Is there a gap in a qutrit chain with the moves 01 ↔ 20, 02 ↔ 10 and 11 ↔ 22?

Each site of an infinite chain has the states |0⟩, |1⟩, |2⟩, and H = Σhᵢ, where hᵢ acts on 2 consecutive sites as P₁ + P₂ + P₃ + P₄, with orthogonal projectors on
P₁: |01⟩ − 3|20⟩
P₂: |02⟩ − |10⟩
P₃: 2|11⟩ + |22⟩
P₄: |21⟩
Bound Δ, the infimum of the positive spectrum over all finite defects and domain walls between zero-energy states.

All bounds are rounded outwards (lower ones down, upper ones up). The percentage width comes from the printed bounds, as does the percentage after “at least”, which is rounded down.

The moves conserve the count N(1) + N(2). Up to period 3, the repeating pattern on which no term acts is 0.

Upper bounds. H maps a finite defect in such patterns only to other shapes and positions of it, and any positive level among these is at least Δ (z is the Bloch phase per step, tried at ±1). A search of hundreds of defects for low levels gave this example:
- …000 1 000… and …000 2 000… form a closed class, which travels in steps of 2. On it 10H = [[6,−3−5z⁻¹], [−3−5z,14]]. At z = 1 the lowest level is (5 − 2√5)/5 ≤ 0.105573.

On 3 sites, h₁+h₂ splits the strings on which it acts into connected classes:
001 020 100: [[1,−3,0], [−3,14,−5], [0,−5,5]]/10, characteristic polynomial x(20x² − 40x + 11), eigenvalues 0, (10 − 3√5)/10, (10 + 3√5)/10
002 010 200: [[5,−5,0], [−5,6,−3], [0,−3,9]]/10, characteristic polynomial x(20x² − 40x + 19), eigenvalues 0, (10 − √5)/10, (10 + √5)/10
011 022 102 110 201 220: [[9,4,0,0,−3,0], [4,7,−5,0,0,0], [0,−5,10,−5,0,0], [0,0,−5,13,0,4], [−3,0,0,0,10,−3], [0,0,0,4,−3,11]]/10, eigenvalues 0.0847, 0.634, 0.642, 1.36, …
012 202 210: [[1,−3,0], [−3,14,−5], [0,−5,15]]/10, characteristic polynomial (x − 1)(20x² − 40x + 1), eigenvalues (10 − √95)/10, 1, (10 + √95)/10
021 101 120: [[15,−5,0], [−5,6,−3], [0,−3,9]]/10, characteristic polynomial (x − 1)(20x² − 40x + 9), eigenvalues (10 − √55)/10, 1, (10 + √55)/10
111 122 221 (and 1 more with this spectrum): [[8,2,2], [2,1,0], [2,0,6]]/5, characteristic polynomial (x − 1)(25x² − 50x + 4), eigenvalues (5 − √21)/5, 1, (5 + √21)/5
121 (and 1 more with this spectrum): 1

A short certificate, checked exactly, is M = 0.45{h₁,h₂} + 0.5{h₂,h₃} + 0.05{h₃,h₄} + 0.5{h₁,h₃} + 0.5{h₂,h₄} + {h₁,h₄} + ΣᵢΣ_P aᵢ(P) Pᵢ ≥ 0, where h = ΣP:
projector | a₁, a₂, a₃, a₄ | 1 − Σa
P₁ | 0.1, 0.4, 0.35, 0.07 | 0.08
P₂ | 0.31, 0.43, 0.15, 0.03 | 0.08
P₃ | 0.1, 0.4, 0.3, 0.12 | 0.08
P₄ | 0, 0.4, 0.45, 0.07 | 0.08
The anticommutators have total weight 1 at each distance up to 3, as in H², and farther terms commute and have products ≥ 0. So the translates of M add up to at most H² − 0.08H, and Δ ≥ 0.08.

Lower bounds. Let εₘ be the least nonzero level of m consecutive terms with open ends. Terms more than 1 apart commute, so their products are ≥ 0, and ‖h‖ ≤ 1. Squaring the block and adding its translates, as Knabe did, then gives Δ ≥ (mεₘ − 1)/(m − 1), which no length below makes positive. More flexibly, a semidefinite program makes Σᵢⱼhᵢhⱼ/(m − |i − j|) − γΣhᵢ/m + Y⊗1 − 1⊗Y ≥ 0 on the block, where Y acts on the excited states of m − 1 terms, within each class of strings that they connect. Over all translates Y cancels and only distant products are missing, so H² ≥ γH and Δ ≥ γ.
m | largest matrix | εₘ ≥ | in the class of | unknowns in Y | γ | seconds
2 | 6 | 0.0253 | 012 | 4 | fails (≈ −0.83) | 0.02
3 | 12 | 0.0272 | 0012 | 53 | 0.105572 | 0.08
4 | 30 | 0.0272 | 00012 | – | not run | 0.02
5 | 90 | 0.0270 | 000012 | – | not run | 0.06
6 | 210 | 0.0270 | 0000012 | – | not run | 0.2

What mattered at m = 3. Each version of that inequality is limited by a worst block state (uncertified), whose products at distance 0, 1, … add up to about the best γ, in units of its energy. With Y = 0 it has 3, 53, 44% of its energy on successive terms, whereas Y forces equal shares.
version | % of its energy in the leading parts of h | products by distance | γ
Y = 0 | P₂: 54, P₃: 38, P₁: 8 | 1.000, −1.394, 0.071 | none
no products beyond distance 1 | P₁: 61, P₂: 31, P₃: 8 | 1.0000, −0.9676 | 0.0323
full | P₁: 50, P₂: 50 | 1.000, −0.894, ≈0 | 0.105572

So 0.105572 ≤ Δ ≤ 0.105573, a width of under 0.001% of the upper bound. The level ε₆ ≤ 0.0271, with ≈0, <1, <1, 8, 57, 35% of its energy on successive terms, lies at least 74% below Δ: the ends put it inside the bulk gap.